Sturmian bounds for H₁₇¹⁶⁺ as a centred octagonal prism

Nucleus 1 (charge 1) is at (0,0,0); nuclei 2–9 (charge 1) are at height z = 1.2, 1.95 from the z axis, at azimuths 0°, 45°, …, 315°; nuclei 10–17 (charge 1) are at height z = −1.2, 1.95 from the z axis, at azimuths 0°, 45°, …, 315°. They are held fixed. An electron in ℝ³, at distances r₁, …, r₁₇ from them, has H = −½Δ − 1/r₁ − … − 1/r₁₇ in atomic units. We enclose its ground energy E.

Bounds are rounded outwards (lower ones down, upper ones up), and the ratios Mv/v up for E's lower bound and down for its upper one. Gaps and percentages of −E come from the printed bounds.

The point group D₈h makes the sites within {2–17} equivalent. The table gives the distances Rᵢⱼ, the potential of the other charges Zⱼ, and ⟨H⟩ (rounded up) in each nucleus's own 1s orbital. Distances, overlaps and matrices are shown rounded, but used unrounded.
site | to 1 | to 2–17 | Σ Zⱼ/Rᵢⱼ | 1s energy
1 | – | 2.29 (×16) | 6.99 | −7.25
2 | 2.29 | 1.49 (×2), 2.4, 2.76 (×2), 2.83 (×2), 3.60 (×2), 3.66 (×2), 3.9, 4.33 (×2), 4.58 | 5.67 | −5.94
Site 1 gives E ≤ −7.25, and merging all 17 units of charge gives E ≥ −144.5.

In the inner product of −½Δ + k²/2, k/rᵢ = Σₙ Pᵢₙ/n, where Pᵢₙ projects on the n² Sturmians of shell n about site i (hydrogen orbitals, all with exponent k). So H ≥ −k²/2 exactly when K = Σ ZᵢPᵢₙ/n is at most k (Birman–Schwinger). Past shell N, replacing 1/n by 1/(N+1) raises K and gives a lower bound on E, while replacing it by 0 gives an upper bound. As Σₙ Pᵢₙ = 1, either leaves a finite matrix.

For N = 1, K ≤ 8.5 + ½Σ ZᵢPᵢ₁, and that sum's nonzero eigenvalues are those of Mᵢⱼ = S(Rᵢⱼ)Zⱼ, with the overlap S(R) = (1+kR)e^(−kR). For a positive v, the top one lies between the least and greatest (Mv)ᵢ/vᵢ (Collatz–Wielandt). At k = 9.1, S(1.49) = 1.8×10⁻⁵ and the rest are under 0.0005. With v = 1 the greatest ratio is 1.001. So K ≤ 8.5 + 1.001/2 ≤ 9.1, and E ≥ −41.405.
For the upper bound, K ≥ Σ ZᵢPᵢ₁. At k = 1.82, S(1.49) = 0.246, S(2.29) = 0.080, S(2.4) = 0.068, S(2.76) = 0.040, S(2.83) = 0.036, S(3.60) = 0.011, S(3.66) = 0.0099, S(3.9) = 0.0067, S(4.33) = 0.0034 and S(4.58) = 0.0022. Here are M, with its columns summed over equivalent sites, and a v:
M | 1 | 2–17 | v | Mv/v
1 | 1 | 1.281 | 1 | 2.281
2 | 0.080 | 1.768 | 1 | 1.847
So K reaches 1.847 ≥ 1.82, and E ≤ −1.6562.

More shells, with k tuned, give these bounds in interval arithmetic. Only functions invariant under D₈h are needed, as the ground state is positive.
N | functions | tail 17/(N+1) | lower | upper | gap/(−E) | time
1 | 2 | 17/2 | −40.6 | −1.7 | 522% | 20 ms
2 | 6 | 17/3 | −20.1 | −2.7 | 234% | 20 ms
3 | 14 | 17/4 | −12.6 | −3.8 | 118% | 20 ms
4 | 26 | 17/5 | −9.18 | −4.91 | 57% | 20 ms
6 | 68 | 17/7 | −7.56 | −6.78 | 10% | 30 ms
8 | 140 | 17/9 | −7.465 | −7.398 | 0.90% | 50 ms
12 | 412 | 17/13 | −7.4499 | −7.4403 | 0.13% | 0.2 s
16 | 908 | 1 | −7.4479 | −7.4442 | 0.050% | 1.3 s
20 | 1698 | 17/21 | −7.4472 | −7.4452 | 0.027% | 5.5 s
From N = 12 to 20 the gap falls like N^−3.1. The upper bound passes site 1's −7.25 by N = 8. An uncertified Ritz calculation in 510 Gaussians gives −7.4452.

A cut only misprices the weight beyond it. Here, uncertified, are the N = 20 trial state's weights ⟨Pᵢₙ⟩ in percent, the Gaussians' ⟨1/rᵢ⟩ = −∂E/∂Zᵢ, and the same derivative of the N = 2 lower bound.
site | n=1 | 2 | 3 | 4 | 5 | 6 | 7 | n>7 | ⟨1/rᵢ⟩ | at N=2
1 | 24.9 | 33.9 | 23.9 | 12.0 | 4.1 | 0.8 | 0.2 | 0.2 | 1.14 | 2.11
2 | 0.6 | 2.4 | 7.4 | 16.7 | 25.8 | 25.6 | 14.7 | 6.8 | 0.438 | 2.37
So ⟨−½Δ⟩ ≈ −7.445 + 1.14 + 16×0.438 ≈ 0.70. Cutting only some sites from 12 shells to 2 drops the lower bound from −7.450 to −20.06 for {2–17} (169% of −E) and −7.495 for {1} (0.60%).

Multiplying every length by t, at N = 12, with the nuclear repulsion U ≥ 48.81/t:
t | E | gap/(−E) | E + U at least
0.25 | [−24.9935, −24.9883] | 0.021% | 170
0.5 | [−13.8554, −13.8496] | 0.042% | 83.7
0.75 | [−9.6589, −9.6517] | 0.075% | 55.4
1 | [−7.4499, −7.4403] | 0.13% | 41.3
1.25 | [−6.089, −6.074] | 0.25% | 32.9
1.5 | [−5.169, −5.148] | 0.41% | 27.3
2 | [−4.015, −3.973] | 1.1% | 20.3
E rises with t (Lieb–Simon), so each row's lower bound holds out to the next, starting from −144.5 at t = 0. That keeps E + U above hydrogen's −0.5 for all t ≤ 2.